Ground state of 3 logarithmic charges on the half-line x > −6 beside 2 fixed charges

3 classical unit charges move on the half-line x > −6, with the pair energy −ln|x − x′|. Each also has the energy U(x) = x − 2 ln|x + 6| − 5 ln|x|, from a uniform field, a charge 2 fixed at −6 and a charge 5 fixed at 0. Find the lowest energy E₀, and how many charges lie on each side of 0.

Bounds, including the cost of any other n, are rounded outwards (lower ones down, upper ones up). Gaps come from the printed bounds.

With the order fixed, and the number n of charges left of 0, every term is convex, so the energy lies above its tangent plane and a stationary point is that sector's minimum. Following Stieltjes, let y = Π(x − x_i). The force on x_i from the other mobile charges is y″/(2y′), and must equal U′ = 1 − 2/(x + 6) − 5/x. So (x² + 6x)y″ + (−2x² + 2x + 60)y′ vanishes at all 3 zeros of y, and is a multiple of y. The leading power fixes the factor as −6x + λ, with λ still free.

Moving −6xy to the left leaves a tridiagonal eigenvalue problem for λ:
1 ↦ 6x
x ↦ 4x² + 2x + 60
x² ↦ 2x³ + 6x² + 132x
x³ ↦ 12x³ + 216x²
The leading minors of λ minus this matrix, by the three-term recursion, are
λ
λ² − 2λ − 360
λ³ − 8λ² − 876λ + 2160
λ⁴ − 20λ³ − 1212λ² + 13536λ + 129600

The last has 4 real roots. Each gives a y with a different n, as isolating its zeros in interval arithmetic shows, so every sector is covered. Σx and E use the unrounded zeros.
λ | Σx | zeros | n | E, at least
−30.224 | 21.112 | 3.851, 6.689, 10.572 | 0 | −26.5001
−6.41 | 9.205 | −5.072, 5.14, 9.136 | 1 | −34.6296
16.79 | −2.395 | −5.34, −4.357, 7.302 | 2 | −38.384592
39.843 | −13.922 | −5.48, −4.755, −3.686 | 3 | −37.8832
Each sector attains its E, so −38.384592 ≤ E₀ ≤ −38.384591, with n = 2. Any other n costs at least 0.50 more. For n = 2, y ≈ x³ + 2.395x² − 47.54x − 169.9.

Cluster bounds, for comparison. Averaging over all subsets of m charges, E is 6/(m(m − 1)) times the mean energy of a subset in the weaker field tU, with t = (m − 1)/2. The same equation gives a subset's minimum. The last column is the gap per pair, relative to the unit coupling.
m | t | best positions | minimum | factor | lower bound | gap
2 | 1/2 | −5.069, 7.275 | −12.94353 | 3 | −38.831 | 15%